The three lowest ³Pᵉ levels of Be²⁺, with the repulsion screened at κ = 0.3

Two electrons move in continuous space around a fixed nucleus of charge 4. In atomic units,
H = p₁²/2 + p₂²/2 − 4/r₁ − 4/r₂ + exp(−0.3r₁₂)/r₁₂.
The ³Pᵉ sector has L = 1, even parity and antisymmetry in the positions of 1 and 2. It has no s orbitals, so its continuum starts at E∞ = −2, the 2p energy of Be³⁺. Enclose its lowest levels E₁ ≤ E₂ ≤ E₃, relative to the binding energies Bₖ = E∞ − Eₖ, taking the bound on E₄ from a homotopy.

Bounds and the final ranges are rounded outwards (lower ends down, upper ends up), but Ritz values along the path to the nearest. Gaps, shortfalls and margins come from the printed numbers, unless stated otherwise.

The start. Dropping exp(−0.3r₁₂)/r₁₂ leaves the hydrogenic H(0), whose lowest ³Pᵉ levels are at least −4.0000 (2p²), −2.8889 (2p3p), −2.5000 (2p4p), −2.3200 (2p5p), −2.2223 (2p6p), −2.1633 (2p7p), −2.1250 (2p8p), −2.0988 (2p9p) and −2.0800 (2p10p).

The homotopy. H(t) = H(0) + t × exp(−0.3r₁₂)/r₁₂ increases with t, so a lower bound on a level holds for all later t. Each step picks a t at which level j is still under the known bound ρ on level j + 1, and bounds level j by Temple's inequality, Eⱼ ≥ ⟨H⟩ − σ²/(ρ − ⟨H⟩), for a function of 107 terms with variance σ². It starts from H(0)'s level 5, and rounds each bound down:
t | known | ⟨H(t)⟩ | σ² | new
1 | E₅ ≥ −2.2223 | −2.28650 | 1.55e-6 | E₄ ≥ −2.2866
So the index falls from 5 to 4, and that level's Ritz value at t = 1 is −2.2865.

The lowest Ritz values along the path, in the homotopy's space of 107 terms:
t | E₁ | E₂ | E₃ | E₄
0 | −4.0000 | −2.8889 | −2.5000 | −2.3200
0.25 | −3.8963 | −2.8422 | −2.4813 | −2.3111
0.5 | −3.7966 | −2.7985 | −2.4636 | −2.3026
0.75 | −3.7010 | −2.7578 | −2.4468 | −2.2944
1 | −3.6093 | −2.7199 | −2.4308 | −2.2865

Temple and Lehmann. Take the bound on E₄ as ρ = −2.2866. No level lies between E₃ and ρ, so (H − E₃)(H + 2.2866) ≥ 0. Any ψ with ⟨H⟩ < −2.2866 and variance σ² then gives E₃ ≥ ⟨H⟩ − σ²/(−2.2866 − ⟨H⟩). Temple's bound uses the third Rayleigh–Ritz function, and Lehmann's the function that maximizes the right-hand side, among
ψ = AP(Ω) exp(−2r₁ − 0.75r₂) + AP(Ω − 2) exp(−3r₁ − 3r₂) − (1 ↔ 2),
where wⱼ = xⱼ + iyⱼ, A = w₁z₂ − z₁w₂, and each P(n) is any polynomial of degree n in r₁, r₂, r₁₂ (absent for n < 0). The table gives the Ritz upper bound, that function's variance, the two lower bounds, and the gap from Lehmann to Ritz.
Ω | terms | Ritz | σ² | Temple | Lehmann | gap/B₃ | seconds
1 | 4 | −1.51 | 1.11 | – | – | – | 0.03
2 | 11 | −2.419 | 0.00996 | −2.495 | −2.448 | 0.067 | 0.07
3 | 23 | −2.4304 | 0.00193 | −2.444 | −2.4360 | 0.013 | 0.2
4 | 42 | −2.43077 | 4.64e-4 | −2.4340 | −2.43108 | 7.2e-4 | 0.3
5 | 69 | −2.430809 | 7.19e-5 | −2.43131 | −2.430895 | 2.0e-4 | 0.5
6 | 106 | −2.4308137 | 7.34e-6 | −2.430865 | −2.430833 | 4.5e-5 | 1
7 | 154 | −2.43081409 | 6.68e-7 | −2.4308188 | −2.4308161 | 4.7e-6 | 2
Up to Ω = 1 the Ritz value exceeds −2.2866, so no lower bound is given. Interval arithmetic certifies −2.4308161 ≤ E₃ ≤ −2.43081409, and the upper bound gives the scale B₃ ≈ 0.4308.

A certificate of 10 terms:
ψ = (1 − 0.885r₂ + 0.322r₂² − 0.0117r₂r₁₂ − 0.0997r₂³ + 0.00206r₂²r₁₂ + 0.0124r₂⁴) A exp(−2r₁ − 0.75r₂) + (0.654 + 2.35r₂r₁₂ − 0.345r₁₂²) A exp(−3r₁ − 3r₂) − (1 ↔ 2)
has ⟨H⟩ ≈ −2.353243 and σ² ≈ 0.0052017. Subtracting 0.0052017/0.066643 gives E₃ ≥ −2.43130, which is 0.0011 B₃ short of the upper bound. Refitting without each term in turn, with unrounded coefficients, multiplies the shortfall by 1.6, 1.5, 1.9, 1.3, 6.4, 1.2, 10, 1.7, 1.8, 1.2.

Where the slack in E₃ is. By quadrature, each range of the larger distance holds these shares of the Ritz function's probability and variance:
max(r₁, r₂) | probability at Ω = 6 | σ² at Ω = 3 | σ² at Ω = 6
below 0.5 | < 0.1% | 14.1% | 29.0%
0.5 to 2 | 5.3% | 65.5% | 36.8%
2 to 7 | 48.8% | 15.8% | 24.2%
7 to 20 | 45.9% | 4.6% | 9.8%
above 20 | < 0.1% | < 0.1% | 0.2%

Level 2. The lower bound on E₃, rounded down, now serves as ρ = −2.431, with
ψ = AP(Ω) exp(−2r₁ − 1.3r₂) + AP(Ω − 2) exp(−3r₁ − 3r₂) − (1 ↔ 2).
Ω | terms | Ritz | σ² | Temple | Lehmann | gap/B₂ | seconds
1 | 4 | −2.69 | 0.0461 | −2.87 | −2.85 | 0.22 | 0.04
2 | 11 | −2.71959 | 0.00201 | −2.7266 | −2.7244 | 0.0067 | 0.08
3 | 23 | −2.71984 | 2.78e-4 | −2.72081 | −2.72050 | 9.2e-4 | 0.2
4 | 42 | −2.719864 | 3.60e-5 | −2.71999 | −2.719955 | 1.3e-4 | 0.3
5 | 69 | −2.7198661 | 4.33e-6 | −2.719882 | −2.719877 | 1.5e-5 | 0.6
6 | 106 | −2.71986625 | 4.25e-7 | −2.7198678 | −2.7198674 | 1.6e-6 | 1
So −2.7198674 ≤ E₂ ≤ −2.71986625, and the upper bound gives the scale B₂ ≈ 0.7199.

A certificate of 9 terms:
ψ = (1 − 0.11r₁ − 0.29r₂² − 0.041r₂r₁₂ + 0.03r₁r₁₂ − 0.0025r₁²r₂r₁₂) A exp(−2r₁ − 1.3r₂) + (0.82 + 2.3r₂r₁₂ − 0.31r₁₂²) A exp(−3r₁ − 3r₂) − (1 ↔ 2)
has ⟨H⟩ ≈ −2.71955 and σ² ≈ 0.00118. Subtracting 0.00118/0.28855 gives E₂ ≥ −2.7237, which is 0.0053 B₂ short of the upper bound. Refitted without each term in turn, the shortfall grows by factors of 42, 1.8, 84, 2.1, 1.3, 1.3, 4.9, 4.2, 1.5.

What mattered for E₂. With the space at Ω = 5 restricted in one way at a time, the unrounded bounds lie this far from the unrounded Ritz value at Ω = 6, in units of B₂:
restriction | terms | Ritz above | Lehmann below
full space | 69 | 2.1e-7 | 1.4e-5
without exp(−3r₁ − 3r₂) | 56 | 2.2e-6 | 1.1e-4
no r₁₂ in P | 27 | 0.0026 | 0.0046
even powers of r₁₂ in P | 42 | 2.5e-4 | 0.0022
P linear in r₁₂ | 46 | 3.8e-5 | 7.7e-4
P quadratic in r₁₂ | 58 | 1.1e-6 | 6.1e-5

Level 1. The lower bound on E₂, rounded down, now serves as ρ = −2.72, with
ψ = AP(Ω) exp(−2r₁ − 2r₂) + AP(Ω − 2) exp(−4.4r₁ − 4.4r₂) − (1 ↔ 2).
Ω | terms | Ritz | σ² | Temple | Lehmann | gap/B₁ | seconds
0 | 1 | −3.576 | 0.0913 | −3.69 | −3.69 | 0.071 | 0.02
1 | 3 | −3.6073 | 0.00967 | −3.619 | −3.6142 | 0.0043 | 0.04
2 | 8 | −3.60922 | 5.55e-4 | −3.60985 | −3.60974 | 3.2e-4 | 0.09
3 | 16 | −3.609257 | 1.03e-4 | −3.60938 | −3.609346 | 5.5e-5 | 0.2
5 | 47 | −3.60926349 | 3.49e-6 | −3.6092675 | −3.6092659 | 1.5e-6 | 0.5
So −3.6092659 ≤ E₁ ≤ −3.60926349, and the upper bound gives the scale B₁ ≈ 1.609.

A certificate of 8 terms:
ψ = (1 + 0.183r₁₂ + 0.132r₂² − 0.0716r₁r₂ + 0.124r₂r₁₂ − 0.0567r₁₂² − 0.0312r₂²r₁₂ + 0.00643r₁₂³) A exp(−2r₁ − 2r₂) − (1 ↔ 2)
has ⟨H⟩ ≈ −3.608866 and σ² ≈ 5.60e-4. Subtracting 5.60e-4/0.888866 gives E₁ ≥ −3.60950, which is 1.5e-4 B₁ short of the upper bound. Refitted without each term in turn, the shortfall grows by factors of 400, 18, 16, 7.0, 4.4, 5.2, 2.3, 2.1.

Uncertified moments of three trial functions for E₁, where a cusp is the mean logarithmic slope of ψ/A at contact:
function | Ritz, Ω = 2 | Lehmann, Ω = 2 | Ritz, Ω = 5
⟨r₁⟩ = ⟨r₂⟩ | 1.364 | 1.364 | 1.364
⟨r₁₂⟩ | 2.010 | 2.008 | 2.010
⟨1/r₁₂⟩ | 0.5862 | 0.5864 | 0.5862
cusp in r₁ (Kato's value: −2) | −2.008 | −2.008 | −1.993
cusp in r₁₂ (Kato's value: 0.25) | 0.200 | 0.215 | 0.247

What the starting level buys:
start at t = 0 | steps in t | E₄ ≥ | margin over E₃'s upper bound, in B₃
E₄ ≥ −2.32 | none | −2.32 | 0.26
E₅ ≥ −2.2223 | 1 | −2.2866 | 0.33
E₆ ≥ −2.1633 | 1, 1 | −2.2866 | 0.33
E₇ ≥ −2.125 | 1, 1, 1 | −2.2866 | 0.33
E₈ ≥ −2.0988 | 1, 1, 1, 1 | −2.2866 | 0.33
E₉ ≥ −2.08 | 1, 1, 1, 1, 1 | −2.2866 | 0.33

What follows. One unit of energy is about 27.211 eV, and the approximate values come from the lower ends. The last 2 columns show how far each lower bound falls short of the best upper one, divided by that level's scale.
k | Bₖ | ≈ Bₖ in eV | H(0) | Lehmann
1 | 1.60926349 to 1.60926590 | 43.8 | 0.24 | 1.5e-6
2 | 0.71986625 to 0.71986740 | 19.6 | 0.23 | 1.6e-6
3 | 0.43081409 to 0.43081610 | 11.7 | 0.16 | 4.7e-6
The fourth ³Pᵉ level is bound by at most 0.29.